Two bosons and an impurity in a one-dimensional trap

Two identical bosons A of mass 1 and an atom B of mass 4 move on a continuous line, each in a harmonic trap with ħ = ω = 1. Pairs repel by gδ(x − x′), with g(AA) = 5 and g(AB) = 2. E is the lowest level of odd parity of the internal motion, without the centre of mass's ½.

Bounds are rounded outwards (lower ones down, upper ones up). Gaps come from the printed numbers.

In mass-scaled coordinates this is a plane oscillator, where a pair of reduced mass μ makes a δ line of strength γ = g√μ: 5√(1/2) = 3.5355 for AA and 2√(4/5) = 1.7889 for AB. Each ordering fills a wedge of angle φ, with cos²φ = (1/2) × (4/5)/1² = 2/5 (50.768°) for AAB and cos²φ = (4/5) × (4/5)/4² = 1/25 (78.463°) for ABA. Free levels are 2, 4, 4, 6, 6, 6, 8, 8, …, and hard cores on all three pairs give 1 + 180°/50.768° in AAB, so 2 ≤ E ≤ 4.546.

In the free state with (1, 0) quanta along and across AA, √π V = 3.5355 + 2 × 1.7889 × 2/5 ≈ 4.967, so first order estimates 2 + 4.967/√π = 4.802, beyond even the hard-core value.

Weinstein weakens each line by letting it act on only n Hermite modes. With G their free resolvent, each negative eigenvalue of 1/γ + G(ε) is a level lifted above ε. Take ε = 3.29 and the mode x exp(−x²/2), which leaves 1.79 for the motion across. On one line G = Γ(−0.645)/2Γ(−0.145) = 0.2546. Between lines whose directions differ by θ, √π G = Σⱼ C(2j, j) 4⁻ʲ cos²ʲ⁻¹θ (cos²θ − 2j sin²θ)/(2j + 2 − ε):
AA and AB, θ = 50.768°: √(2/5) × [−1/1.29 − (2/5)/0.71 − (3/10)/2.71 − (4/25)/4.71 − (77/1000)/6.71 + …], so the whole series gives G = −0.5356
AB and the other AB, θ = 180° − 78.463°: −√(1/25) × [−1/1.29 − (47/50)/0.71 − (57/1000)/2.71 − 0.00286/4.71 − 0.000134/6.71 + …], so G = 0.2393.
On AA and the normalized sum of the AB modes (whose coupling to AA gains √2), 1/γ + G = [[0.2828 + 0.2546, −0.7575], [−0.7575, 0.5590 + 0.2546 + 0.2393]], with eigenvalues −0.0050 and 1.60. Of one free level under 3.29, none can stay, so E ≥ 3.29. At 3.34, [[0.586, −0.766], [−0.766, 1.110]] lifts zero of one, too few.

Rayleigh–Ritz with polynomials in each wedge's polar coordinates gives upper bounds. Gaps are relative to the shift from 2, about 1.45.
n | trial functions | lower | upper | gap | time
1 | 4 | 3.29 | 3.92 | 43% | 40 ms
2 | 12 | 3.442 | 3.464 | 1.5% | 50 ms
4 | 40 | 3.44997 | 3.45065 | 0.047% | 60 ms
8 | 84 | 3.450561 | 3.450642 | 0.0056% | 80 ms
16 | 180 | 3.450629 | 3.450642 | 0.00090% | 0.17 s
32 | 288 | 3.4506395 | 3.4506413 | 0.00012% | 0.41 s
So 3.4506395 ≤ E ≤ 3.4506413. Eight modes give 2.423 without AA (whose trial ⟨V⟩ is 0.346) and 2.726 without AB (whose trial ⟨V⟩ is 0.364).

The same methods enclose the other low levels of this symmetry.
level | free | bounds (lower at n = 8) | all cores hard
second | 4 | [5.000182, 5.000185] | 1 + 360°/78.463° ≈ 5.588 in ABA
third | 4 | [5.34039, 5.34073] | 3 + 180°/50.768° ≈ 6.546 in AAB
fourth | 6 | [6.832148, 6.832150] | 3 + 360°/78.463° ≈ 7.588 in ABA
fifth | 6 | [7.023359, 7.023367] | 1 + 360°/50.768° ≈ 8.091 in AAB
sixth | 6 | [7.25476, 7.25567] | 5 + 180°/50.768° ≈ 8.546 in AAB

Scaling all couplings:
g(AA), g(AB) | lower at n = 16 | upper
0.5, 0.2 | 2.2579593 | 2.2579596
2.5, 1 | 2.9662889 | 2.9662950
10, 4 | 3.899894 | 3.899905
50, 20 | 4.4093141 | 4.4093169